A one-dimensional cluster A₃B₂ with contact forces

The real line holds three bosons A of mass 1 and two bosons B of mass 1. H = Σpᵢ²/2mᵢ + Σgᵢⱼδ(xᵢ − xⱼ) over ten pairs (ħ = 1), where g(AA) = 1, g(AB) = −3 and g(BB) = 1. Is A₃B₂ stable, and where is the bottom E of its spectrum?

Decimal bounds, including those on the margin of stability, are rounded outwards (lower ones down, upper ones up). Percentages come from the printed bounds.

A pair of reduced mass μ has the cusp exp(−κ|x|), with κ = −μg: κ(AA) = −1 × 1/2 = −1/2, κ(AB) = 3 × 1/2 = 3/2 and κ(BB) = −1 × 1/2 = −1/2. So AB is bound at −½ × 3/2 × 3 = −9/4.

Hall–Post: the internal kinetic energy is the sum of the pairs' relative ones with weights (mᵢ + mⱼ)/5, and each weight divides that pair's energy. Dropping the AA and BB repulsion leaves E ≥ −6 × (9/4)/(2/5) = −135/4 = −33.7500.

Barta: E is at least the least Hψ/ψ of any positive ψ. The product ψ of the ten cusps cancels every δ, and decays in each gap at the rate a = Σκ of the pairs spanning it. With vᵢ = −∂ᵢ ln ψ/mᵢ, the six orderings up to reflection have
ordering | a | v | Hψ/ψ = −Σ½mv² | probability
AAABB | 2, 5, 9, 4 | −2, −3, −4, 5, 4 | −2 − 9/2 − 8 − 25/2 − 8 = −35 | 4/85
AABAB | 2, 5, 3, 4 | −2, −3, 2, −1, 4 | −2 − 9/2 − 2 − 1/2 − 8 = −17 | 12/85
AABBA | 2, 5, 3, 2 | −2, −3, 2, 1, 2 | −2 − 9/2 − 2 − 1/2 − 2 = −11 | 24/85
ABAAB | 2, 3, 3, 4 | −2, −1, 0, −1, 4 | −2 − 1/2 − 1/2 − 8 = −11 | 4/17
ABABA | 2, 3, 3, 2 | −2, −1, 0, 1, 2 | −2 − 1/2 − 1/2 − 2 = −5 | 4/17
BAAAB | 4, 3, 3, 4 | −4, 1, 0, −1, 4 | −8 − 1/2 − 1/2 − 8 = −17 | 1/17
The least value, in AAABB, proves E ≥ −35. The probabilities go as 1/Πa, halved for ABABA and BAAAB with no separate mirror image, and averaging gives E ≤ −1013/85 ≤ −11.9176.

The v need not be a gradient. Squaring ∂ᵢ + mᵢvᵢ proves E ≥ −max Σ½mv² whenever the separation speeds of two neighbours, before and after their exchange, add up to at least −2g: −2 for AA, 6 for AB and −2 for BB. The optimum rounds to this, with v reversed and negated in mirror images.
ordering | v | Σ½mv²
AAABB | −0.82, −1.82, −2.82, 3.23, 2.23 | 13.6715
AABAB | −1.96, −2.96, 0.62, 0.57, 3.74 | 13.65005
AABBA | −2.11, −3.11, 1.46, 0.46, 3.29 | 13.64575
ABAAB | −3.01, −1.57, 0.85, −0.15, 3.87 | 13.62345
ABABA | −3.41, −1.43, 0, 1.43, 3.41 | 13.673
BAAAB | −3.56, 1, 0, −1, 3.56 | 13.6736
In AABBA, for instance, AA has 2 × (−1) = −2, AB has 4.57 + 1.43 = 6 with ABABA, BB has 2 × (−1) = −2 and BA has 2.83 + 3.17 = 6 with AABAB. Hence E ≥ −13.6736.

For an upper bound, let the rate in a gap depend freely on the two groups that it separates: a = 2.6 for A–A₂B₂, 3.8 for B–A₃B, 5.2 for A₂–AB₂, 3.7 for AB–A₂B and 7.6 for B₂–A₃.
ordering | probability | v | Σ½mv² | contacts Σga
AAABB | 0.0831 | −2.6, −2.6, −2.4, 3.8, 3.8 | 24.08 | 2.6 + 5.2 − 22.8 + 3.8 = −11.2
AABAB | 0.1706 | −2.6, −2.6, 1.5, −0.1, 3.8 | 15.11 | 2.6 − 15.6 − 11.1 − 11.4 = −35.5
AABBA | 0.2493 | −2.6, −2.6, 1.5, 1.1, 2.6 | 11.87 | 2.6 − 15.6 + 3.7 − 7.8 = −17.1
ABAAB | 0.2398 | −2.6, −1.1, 0, −0.1, 3.8 | 11.21 | −7.8 − 11.1 + 3.7 − 11.4 = −26.6
ABABA | 0.1752 | −2.6, −1.1, 0, 1.1, 2.6 | 7.970 | −7.8 − 11.1 − 11.1 − 7.8 = −37.8
BAAAB | 0.0820 | −3.8, 0.1, 0, −0.1, 3.8 | 14.45 | −11.4 + 3.7 + 3.7 − 11.4 = −15.4
The unrounded entries give E ≤ −12.7073, and sums of 3, 8 and 24 such functions, with identical particles told apart and then symmetrized, give −12.8756, −12.9910 and −13.0289 (6.6 s).

Against E ≤ −13.0289, relative gaps are 159% for Hall–Post, 169% for Barta and 4.8% for the unrounded v, whose bound is −13.6517 (20 ms). Dropping the AA repulsion lowers that to −16.981. Dropping the BB repulsion lowers that to −14.994. Uncertified, the optimum's multipliers (and the trial state) give probability 0.224 (0.234) to AABBA, 0.212 (0.231) to ABAAB and 0.197 (0.195) to AABAB, the trial state's three likeliest orderings, while ⟨δ⟩ is 0.88 (1.03) for AA, 1.73 (1.69) for AB and 1.19 (1.25) for BB.

The same bound on the fragments gives thresholds of at least −9.0265 for A + A₂B₂, at least −6.4622 for AB + A₂B, at least −5.8570 for B + A₃B, at least −4.2122 for A₂ + AB₂ and 0 for B₂ + A₃. So A₃B₂ is stable, by at least 4.0024, or about 31% of |E|.